Bazley's bounds for two particles in a two-dimensional trap, with softened dipolar repulsion

Two particles in ℝ² have H = ½(p₁² + p₂² + r₁² + r₂²) + V in oscillator units, with V = 5/(1 + r³) at distance r. E is the lowest level with relative angular momentum 3 (as for polarized fermions) and an unexcited centre of mass.

Bounds are rounded outwards (lower ones down, upper ones up). Gaps come from the printed numbers.

Write the state as f(r) times the free r³ exp(−r²/4). On f, H = 5 + K + V, and means ⟨…⟩ have the weight r⁷ exp(−r²/2). Here Krᵏ = k rᵏ − k(k + 6) rᵏ⁻², so Kr² = −16 + 2r² and Kr⁴ = −40r² + 4r⁴. ⟨Krᵏ⟩ = 0 and ⟨r⟩ = μ = (35/16)√(π/2) ≈ 2.741625 give ⟨r²⟩ = 8, ⟨r³⟩ = 9μ, ⟨r⁴⟩ = 80, ⟨r⁵⟩ = 99μ, ⟨r⁶⟩ = 960, ⟨r⁷⟩ = 1287μ, ⟨r⁸⟩ = 13440, ⟨r⁹⟩ = 19305μ and ⟨r¹¹⟩ = 328185μ.

K has eigenfunctions f₀ = 1, f₁ = 1 − (1/8)r² and f₂ = 1 − (1/4)r² + (1/80)r⁴, at 0, 2 and 4, and ⟨f₁²⟩ = ⟨1 − (1/4)r² + (1/64)r⁴⟩ = 1 − 2 + 5/4 = 1/4 and ⟨f₂²⟩ = ⟨1 − (1/2)r² + (7/80)r⁴ − (1/160)r⁶ + (1/6400)r⁸⟩ = 1 − 4 + 7 − 6 + 21/10 = 1/10. If P projects on the first n, Schwarz's inequality gives Bazley's V ≥ P(PV⁻¹P)⁻¹P. K plus this smaller operator is an n × n matrix with all other levels untouched, so its levels are lower bounds. V⁻¹ = (1 + r³)/5 needs
⟨f₀|1 + r³|f₀⟩ = ⟨1 + r³⟩ = 1 + 9μ
⟨f₀|1 + r³|f₁⟩ = ⟨1 − (1/8)r² + r³ − (1/8)r⁵⟩ = 1 − 1 + 9μ − (99/8)μ = −(27/8)μ
⟨f₁|1 + r³|f₁⟩ = ⟨1 − (1/4)r² + r³ + (1/64)r⁴ − (1/4)r⁵ + (1/64)r⁷⟩ = 1/4 + (279/64)μ
⟨f₀|1 + r³|f₂⟩ = ⟨1 − (1/4)r² + r³ + (1/80)r⁴ − (1/4)r⁵ + (1/80)r⁷⟩ = (27/80)μ
⟨f₁|1 + r³|f₂⟩ = ⟨1 − (3/8)r² + r³ + (7/160)r⁴ − (3/8)r⁵ − (1/640)r⁶ + (7/160)r⁷ − (1/640)r⁹⟩ = −(1269/640)μ
⟨f₂|1 + r³|f₂⟩ = ⟨1 − (1/2)r² + r³ + (7/80)r⁴ − (1/2)r⁵ − (1/160)r⁶ + (7/80)r⁷ + (1/6400)r⁸ − (1/160)r⁹ + (1/6400)r¹¹⟩ = 1/10 + (3501/1280)μ.
Normalized, V⁻¹ ≈ [[5.135, −3.701, 0.5852], [−3.701, 9.761, −6.876], [0.5852, −6.876, 15.20]], which is inverted before rounding.
n = 1 gives the level 5/(1 + 9μ) ≈ 0.195 < 2, so E − 5 ≥ 0.194.
For n = 2, inverting and adding K gives [[0.268, 0.102], [0.102, 2.141]], with lowest eigenvalue 1.2045 − √(0.9365² + 0.102²) ≈ 0.262 < 4, so E − 5 ≥ 0.262.
For n = 3, inverting and adding K gives [[0.300, 0.155, 0.059], [0.155, 2.230, 0.098], [0.059, 0.098, 4.108]], with lowest eigenvalue 0.287 < 6, so E − 5 ≥ 0.286.

Rayleigh–Ritz in the same functions gives upper bounds. Here are the bounds on E − 5, with gaps relative to V's shift of this level, about 0.305.
n | lower | upper | gap
1 | 0.194 | 0.334 | 46%
2 | 0.262 | 0.311 | 16%
4 | 0.2963 | 0.3056 | 3.0%
8 | 0.30435 | 0.30507 | 0.24%
16 | 0.3050328 | 0.3050410 | 0.0027%
32 | 0.30504072 | 0.30504091 | 6.2×10⁻⁵%
Inner projections and Rayleigh–Ritz on 16 powers of r, odd ones included (0.11 s), give 0.305040876 ≤ E − 5 ≤ 0.305040902. Altogether 5.305040876 ≤ E ≤ 5.305040902.